Twelve impenetrable particles of unequal masses

Point particles of masses 1, 2, 6, 6, 1, 1, 2, 2, 2, 6, 6 and 6 keep that order in a hard box of length 1. H = −Σ(1/mᵢ)∂ᵢ², and ψ vanishes at every contact, so this is a billiard in a 12-simplex. Bound its ground energy E, in units of π².

Bounds are rounded outwards (lower ones down, upper ones up). Percentages come from the printed bounds.

Equal masses m are free fermions with E = 650/m, and adding mass lowers E, so 325/3 ≤ E ≤ 650.

Let s₀, …, s₁₂ be the gaps. Their product φ is positive, and its local energy Hφ/φ, whose minimum is a lower bound (Barta), is 2/(s₀s₁) + 1/(s₁s₂) + 1/(3s₂s₃) + 1/(3s₃s₄) + 2/(s₄s₅) + 2/(s₅s₆) + 1/(s₆s₇) + 1/(s₇s₈) + 1/(s₈s₉) + 1/(3s₉s₁₀) + 1/(3s₁₀s₁₁) + 1/(3s₁₁s₁₂). Apply AM–GM with the weights (8, 4, 3, 3, 7, 6, 4, 5, 5, 3, 3, 4)/55. The resulting monomial is least at s = (8, 12, 7, 6, 10, 13, 10, 9, 10, 8, 6, 7, 4)/110, so π²E ≥ 8×55³/(4⁴·6¹⁸·7²¹·8³²·9⁹·10⁴⁰·12¹²·13¹³·18¹²·24⁴)^(1/55), or E ≥ 168.6.

Dropping the kinetic energy of every (k + 1)-th particle turns it into a wall that may stand anywhere. A block between walls costs e/length², and by Hölder the blocks together cost at least (Σ∛e)³. Unequal blocks are triangles and tetrahedra, certified by finite elements. Their e and all cube roots are rounded down.

k | frozen particles | blocks' masses and e | cost
1 | 1, 3, 5, 7, 9, 11 | (2) 1/2; (6) 1/6; (1) 1; (2) 1/2; (6) 1/6; (6) 1/6 | (0.793 + 0.550 + 1 + 0.793 + 0.550 + 0.550)³ ≥ 76.00
1 | 2, 4, 6, 8, 10, 12 | (1) 1; (6) 1/6; (1) 1; (2) 1/2; (2) 1/2; (6) 1/6 | (1 + 0.550 + 1 + 0.793 + 0.793 + 0.550)³ ≥ 102.8
2 | 1, 4, 7, 10 | (2, 6) 1.555; (1, 1) 5; (2, 2) 5/2; (6, 6) 5/6 | (1.158 + 1.709 + 1.357 + 0.941)³ ≥ 137.7
2 | 2, 5, 8, 11 | (1) 1; (6, 6) 5/6; (1, 2) 3.643; (2, 6) 1.555; (6) 1/6 | (1 + 0.941 + 1.538 + 1.158 + 0.550)³ ≥ 139.5
2 | 3, 6, 9, 12 | (1, 2) 3.643; (6, 1) 2.475; (2, 2) 5/2; (6, 6) 5/6 | (1.538 + 1.352 + 1.357 + 0.941)³ ≥ 139.6
3 | 1, 5, 9 | (2, 6, 6) 3.665; (1, 2, 2) 9.163; (6, 6, 6) 7/3 | (1.541 + 2.092 + 1.326)³ ≥ 121.9
3 | 2, 6, 10 | (1) 1; (6, 6, 1) 5.220; (2, 2, 2) 7; (6, 6) 5/6 | (1 + 1.734 + 1.912 + 0.941)³ ≥ 174.3
3 | 3, 7, 11 | (1, 2) 3.643; (6, 1, 1) 8.718; (2, 2, 6) 5.063; (6) 1/6 | (1.538 + 2.058 + 1.717 + 0.550)³ ≥ 201.5
3 | 4, 8, 12 | (1, 2, 6) 6.832; (1, 1, 2) 11.25; (2, 6, 6) 3.665 | (1.897 + 2.240 + 1.541)³ ≥ 183.0

Each particle moves in k of its k + 1 rows, so E ≥ 76.00 + 102.8 ≥ 178.8, E ≥ (137.7 + 139.5 + 139.6)/2 ≥ 208.4 and E ≥ (121.9 + 174.3 + 201.5 + 183.0)/3 ≥ 226.9. From above, try Πsᵃ, with a power a for each gap.

gap | adjacent Σ1/m | a | Σ(1/m)/(2a − 1) | mean s
s₀ | 1 | 3/2 | 1/2 | 4/49 = 0.082
s₁ | 1 + 1/2 = 3/2 | 7/4 | 3/5 | 4.5/49 = 0.092
s₂ | 1/2 + 1/6 = 2/3 | 5/4 | 4/9 | 3.5/49 = 0.071
s₃ | 1/6 + 1/6 = 1/3 | 1 | 1/3 | 3/49 = 0.061
s₄ | 1/6 + 1 = 7/6 | 3/2 | 7/12 | 4/49 = 0.082
s₅ | 1 + 1 = 2 | 2 | 2/3 | 5/49 = 0.102
s₆ | 1 + 1/2 = 3/2 | 7/4 | 3/5 | 4.5/49 = 0.092
s₇ | 1/2 + 1/2 = 1 | 3/2 | 1/2 | 4/49 = 0.082
s₈ | 1/2 + 1/2 = 1 | 3/2 | 1/2 | 4/49 = 0.082
s₉ | 1/2 + 1/6 = 2/3 | 5/4 | 4/9 | 3.5/49 = 0.071
s₁₀ | 1/6 + 1/6 = 1/3 | 1 | 1/3 | 3/49 = 0.061
s₁₁ | 1/6 + 1/6 = 1/3 | 1 | 1/3 | 3/49 = 0.061
s₁₂ | 1/6 | 1 | 1/6 | 3/49 = 0.061

With Σ(2a + 1) = 49 and the fourth column's sum, Dirichlet's integral gives π²E ≤ 48×47×(1081/180)/4. A polynomial factor improves on it:

degree | terms | E ≤ | excess over 226.9 | time
0 | 1 | 343.2 | 51% | 10 ms
1 | 13 | 337.8 | 49% | 10 ms
2 | 91 | 311.4 | 37% | 30 ms
3 | 455 | 302.6 | 33% | 0.9 s

So 226.9 ≤ E ≤ 302.6, where the lower bound is that of k = 3. The last trial state has the mean gaps (0.082, 0.094, 0.072, 0.059, 0.087, 0.106, 0.096, 0.083, 0.083, 0.072, 0.059, 0.058, 0.049).